Frustrated array of π junctions on the zigzag chain: moment bootstrap

On the infinite zigzag chain (short bonds join i to i + 1, and long bonds i to i + 2), each site has a phase θ and an integer charge n = −i∂/∂θ. A site has 2 short bonds and 2 long bonds. With θ_ij = θ_i − θ_j,
H = ½ Σ n_i² + 3 Σ_short cos θ_ij + ¾ Σ_long cos θ_ij.
Bound the ground-state energy per site, e.

Bounds and proved ranges are rounded outwards (lower ends down, upper ends up). Gaps come from the rounded bounds.

A first lower bound is an uncertainty relation. Let C + iS = −3 Σ_short exp i(θ − θ_j) − ¾ Σ_long exp i(θ − θ_j) around a site, so that C² + S² ≤ 225/4. For A = n − i(1/4)S, A†A ≥ 0 reads n² ≥ ¼C − (1/16)S². A site's energy is at least ½n² − ½C ≥ (1/32)C² − (3/8)C − 225/128, so e ≥ −369/128.

Trial states give the upper bounds −1.2525 from a mean-field product with |⟨exp iθ⟩| = 0.87; −1.3606 from a product of clusters of 4 sites; −1.3786, −1.4100, −1.4129 and −1.4130 from matrix-product states of bond dimension 2, 4, 8 and 12.

The bootstrap works with the moments of a large periodic lattice's ground state, which stays a ground state when averaged over the space group, complex conjugation, the global phase and (θ, n) → (−θ, −n). Let 1 be a neighbour of site 0 across a short bond and 2 be a neighbour across a long bond, with a prime for another such neighbour, and average over the choices. Products are Weyl-ordered. Then
e = ½⟨n²⟩ + 3⟨cos(θ₀ − θ₁)⟩ + ¾⟨cos(θ₀ − θ₂)⟩.
Minimizing this under constraints that the ground state obeys gives a lower bound. For any operators O, the matrix ⟨O†O′⟩ is positive (positivity), and ⟨[H, O]⟩ = 0 (stationarity). As no O can lower the energy, the matrix G(O, O′) = ½⟨O†[H, O′] + O′†[H, O]⟩ is positive too (stability). For example,
⟨[H, n₀ exp i(θ₀ − θ₁)]⟩ = 3/2 + (3/2)⟨cos(θ₁ − θ₁′)⟩ + ¾⟨cos(θ₁ − θ₂)⟩ − ⟨n₀n₁ cos(θ₀ − θ₁)⟩ + ⟨n₀² cos(θ₀ − θ₁)⟩ − (3/2)⟨cos(2θ₀ − 2θ₁)⟩ − (3/2)⟨cos(2θ₀ − θ₁ − θ₁′)⟩ − ¾⟨cos(2θ₀ − θ₁ − θ₂)⟩ = 0
⟨[H, n₀ exp i(θ₀ − θ₂)]⟩ = 3/8 + 3⟨cos(θ₁ − θ₂)⟩ + (3/8)⟨cos(θ₂ − θ₂′)⟩ − ⟨n₀n₂ cos(θ₀ − θ₂)⟩ + ⟨n₀² cos(θ₀ − θ₂)⟩ − (3/8)⟨cos(2θ₀ − 2θ₂)⟩ − 3⟨cos(2θ₀ − θ₁ − θ₂)⟩ − (3/8)⟨cos(2θ₀ − θ₂ − θ₂′)⟩ = 0
G(n, n) = −3⟨cos(θ₀ − θ₁)⟩ − ¾⟨cos(θ₀ − θ₂)⟩
G(exp(iθ), exp(iθ)) = 1/2
G(n exp(iθ), n exp(iθ)) = 1/8 + (3/2)⟨n²⟩ − 3⟨cos(θ₀ − θ₁)⟩ − ¾⟨cos(θ₀ − θ₂)⟩
G(exp(iθ), n exp(iθ)) = 1/4 + ⟨n²⟩

The first rung is positivity for the operators 1, n₀, and n_j and exp ±iθ_0j for the 4 neighbours j of site 0. Later rungs add stationarity and stability, which grow with the moments in use, and these groups of operators (not counting any that the first rung has):
phases (29 operators): exp iθ within seven steps
far (42 operators): n and exp iθ_ij on bonds with an end within two steps
two-step (20 operators): exp iθ_ik for two-step paths ijk that contain site 0
doubles (44 operators): exp 2iθ_ij on bonds at site 0, and exp ±i(θ_ji + θ_jk) for paths ijk that contain site 0
kicks (26 operators): exp iθ_i times 1, n_i, n_j or exp iθ_ij on the same bonds
currents (16 operators): n_i exp ±iθ_ij there
Each dual certificate is checked in interval arithmetic. Its residual is controlled by a priori bounds from ⟨n²⟩ ≤ 7.6, which holds because e is at most the energy of n = 0.

Each row keeps the earlier constraints. Where there was a choice, the first column shows the gap that each candidate would leave, and the best was taken. Gaps to −1.4130 are relative to the best trial state's gain over the state n = 0, which is 1.4130.
gap if added | added | moments | largest matrix | e ≥ | gap | seconds (other candidates excluded)
– | first rung | 15 | 14 | −1.5090 | 6.8% | 0.01
phases 6.8%, far 6.8%, two-step 6.8%, doubles 2.1%, kicks 3.4%, currents 3.4%, stationarity 6.8%, stability 6.8% | doubles | 166 | 58 | −1.4420 | 2.1% | 0.08
phases 2.1%, far 1.8%, two-step 1.9%, kicks 2.1%, currents 1.2%, stationarity 2.1%, stability 2.1% | currents | 206 | 74 | −1.4296 | 1.2% | 0.1
phases 1.2%, far 0.86%, two-step 1.0%, kicks 1.2%, stationarity 1.2%, stability 1.1% | far | 387 | 116 | −1.4251 | 0.86% | 0.5
phases 0.86%, two-step 0.82%, kicks 0.86%, stationarity 0.82%, stability 0.66% | stability | 782 | 116 | −1.4223 | 0.66% | 2
phases 0.66%, two-step 0.63%, kicks 0.66%, stationarity 0.59% | stationarity | 782 | 116 | −1.4214 | 0.59% | 2
phases 0.59%, two-step 0.57%, kicks 0.59% | two-step | 859 | 130 | −1.4211 | 0.57% | 3
phases 0.57%, kicks 0.57% | phases | 879 | 130 | −1.4211 | 0.57% | 3
– | kicks | 1149 | 130 | −1.4211 | 0.57% | 4
The last rung has 129 stationarity equations. Its gap is 1.1% without currents, 1.1% without doubles, 0.80% without stability, 0.77% without far, 0.63% without stationarity, 0.59% without two-step and still 0.57% without kicks or without phases.

Some optimal moments of the first and last rungs follow. They are uncertified, and quantities at an optimum use their unrounded values. Extremizing a moment on the last rung, with the energy held below the best trial state's, proves a range for it. A dash marks a first-rung moment that isn't in e.
moment | first rung | last rung | proved range
⟨n²⟩ | 0.616 | 0.784 | 0.760 to 0.822
⟨cos(θ₀ − θ₁)⟩ | −0.711 | −0.764 | −0.776 to −0.738
⟨cos(θ₀ − θ₂)⟩ | 0.42 | 0.64 | 0.54 to 0.68
⟨n₀n₁⟩ | – | −0.366 | −0.381 to −0.344
⟨cos(2θ₀ − 2θ₁)⟩ | – | 0.345 | 0.300 to 0.364
At the last optimum, G(exp(iθ), n exp(iθ))² ≤ G(exp(iθ), exp(iθ)) G(n exp(iθ), n exp(iθ)) reads 1.03² ≤ 0.500 × 3.11. In all, −1.4211 ≤ e ≤ −1.4130. Fitted to the last rung's moments, the operator A ≈ n₀ + 1.1i Σ_short sin θ_0j − 0.1i Σ_long sin θ_0j + 0.15i Σ_short sin 2θ_0j + 0.063i Σ_long sin 2θ_0j has ⟨A†A⟩ = 0.0040 before rounding, against 0.78 for its first term alone, so its square is a nearly tight constraint.

With doubles, currents, far, stability and stationarity added, at other Josephson couplings:
factor | e ≥ | trial state's e | ⟨n²⟩
1/4 | −0.1924 | −0.1889 | 0.202 to 0.301
1/2 | −0.5586 | −0.5503 | 0.455 to 0.554
2 | −3.3077 | −3.3010 | 1.142 to 1.185
4 | −7.297 | −7.279 | 1.652 to 1.722